A ground-state bootstrap for a spin-½ chain with XIZ, ZXX and XX terms

Each site n ∈ ℤ has a spin ½, with Pauli matrices Xₙ, Yₙ, Zₙ, and

H = Σₙ [XₙZₙ₊₂ − 0.25 ZₙXₙ₊₁Xₙ₊₂ + 0.5 XₙXₙ₊₁].

Without a trial state, bound ⟨XₙZₙ₊₂⟩ and the energy per site, e, in every translation-invariant ground state.

Bounds are rounded outwards (lower ones down, upper ones up). Widths and percentages come from the printed bounds.

A ground state is stationary and no local operator A can lower its energy, so ⟨[H, A]⟩ = 0 and ⟨A†[H, A]⟩ ≥ 0. Here

[H, Xₙ] = 2i(Xₙ₋₂Yₙ − 0.25YₙXₙ₊₁Xₙ₊₂),
[H, Yₙ] = 2i(0.5Xₙ₋₁Zₙ + 0.5ZₙXₙ₊₁ − Xₙ₋₂Xₙ + ZₙZₙ₊₂ − 0.25Zₙ₋₂Xₙ₋₁Zₙ − 0.25Zₙ₋₁ZₙXₙ₊₁ + 0.25XₙXₙ₊₁Xₙ₊₂),
[H, Zₙ] = 2i(−0.5Xₙ₋₁Yₙ − 0.5YₙXₙ₊₁ − YₙZₙ₊₂ + 0.25Zₙ₋₂Xₙ₋₁Yₙ + 0.25Zₙ₋₁YₙXₙ₊₁).

A semidefinite program over locally translation-invariant density matrices on four spins gives only ⟨XₙZₙ₊₂⟩ ≤ 1. Each line adds one equation, or the real part of one inequality, rescaled and with its strings translated to the origin. It was picked for its gain and brevity, from up to 12 violated ones tried at that step. Its value at the previous optimum and the program's new bound follow.
- A = Y₁Y₂: ⟨2X₁X₂ + 8X₁Z₃ − Z₁X₂X₃⟩ ≤ 0 (was 8.00), and now ⟨XₙZₙ₊₂⟩ ≤ 0.251.
- A = 2X₂ + iX₁Y₂: ⟨6X₁X₂ − 14X₁Z₃ + 3Z₁X₂X₃ − 2X₁X₃X₄⟩ ≥ 0 (was −7.99), and now ⟨XₙZₙ₊₂⟩ ≤ 0.123.
- A = 2X₂ − iY₁Z₂ + iZ₁Y₂: ⟨4X₁X₂ − 12X₁Z₂ − 4X₁X₃ + 20X₁Z₃ − 4X₁Z₄ − 4Z₁X₂X₃ + Z₁X₂X₄ + 2Z₁X₃X₄⟩ ≤ 0 (was 5.56), and now ⟨XₙZₙ₊₂⟩ ≤ 0.118.
- A = Y₂ − 3iX₁Z₂: ⟨3Z₁ − 20X₁X₂ − 6X₁X₃ − 40X₁Z₃ − 12X₁Z₄ + 6Z₁X₂X₃⟩ ≥ 6 (was −0.88), and now ⟨XₙZₙ₊₂⟩ ≤ 0.112.

Starting afresh from e ≤ 1.118:
- A = 2Y₁X₂ + iY₁Y₂: ⟨8X₁ − 12X₁X₂ − 32X₁Z₃ + 4X₁X₂Z₃ + 8X₁Z₂Z₃ + 9Z₁X₂X₃ + 8X₁Z₃Z₄ − 2Z₁X₂X₃Z₄⟩ ≥ 0 (was −46.17), and now e ≤ 0.543.
- A = 2Y₁X₂ − iY₁Y₂: ⟨8X₁ + 8X₁X₂ + 32X₁Z₃ + 4X₁X₂Z₃ + 8X₁Z₂Z₃ − 9Z₁X₂X₃ + 8X₁Z₃Z₄ − 2Z₁X₂X₃Z₄⟩ ≤ 0 (was 25.21), and now e ≤ 0.174.
- A = 3Z₁ + iY₁X₂: ⟨3Z₁ − 20X₁X₂ − 12X₁Z₂ − 6X₁X₃ − 24X₁Z₃ + 11Z₁X₂X₃ + 3Z₁X₂X₄⟩ ≥ 6 (was −13.26), and now e ≤ 0.071.
No short condition was found that clearly improves ⟨XₙZₙ₊₂⟩ ≥ −1.

The state may be averaged over complex conjugation and over the Pauli strings that commute with H, which settles many equations. With the remaining ones that fit the window (for single strings A within it), and the inequalities of all A on k adjacent spins, the bounds are as follows. Widths are those of e, relative to the estimate |e| ≈ 0.89062 from the trial state below.

spins | k | equations | ⟨XₙZₙ₊₂⟩ | e | width / |e| | time
3 | 1 | 1 | −1 to 0.251 | −1.274 to 0.102 | 154% | 0.07 s
4 | 2 | 5 | −1 to 0.010 | −1.089 to −0.153 | 105% | 0.1 s
5 | 3 | 22 | −0.693 to −0.452 | −0.9196 to −0.584 | 38% | 2 s
6 | 3 | 94 | −0.669 to −0.464 | −0.903 to −0.597 | 34% | 24 s

A matrix-product state of bond dimension 32 has ⟨XₙZₙ₊₂⟩ = −0.5647 and proves e ≤ −0.89062. On five spins:

conditions | ⟨XₙZₙ₊₂⟩
equations only | −0.696 to 0.697
equations, k = 1 | −0.696 to 0.143
equations, k = 2 | −0.696 to −0.011
equations, k = 3 | −0.693 to −0.452
e ≤ −0.89062 only | −0.695 to −0.505
equations, k = 3, e ≤ −0.89062 | −0.677 to −0.536

The interval from commutators, of width 0.241, is 1.3 times wider than the one from the trial energy, of width 0.190. On five spins positivity alone gives e ≥ −0.9210, and commutators raise that to −0.9196, closing about 5% of its gap to −0.89062. Without a trial state, the best bounds are −0.669 ≤ ⟨XₙZₙ₊₂⟩ ≤ −0.464 and −0.903 ≤ e ≤ −0.597. They come from the first table's row for six spins. The programs' certificates are not printed.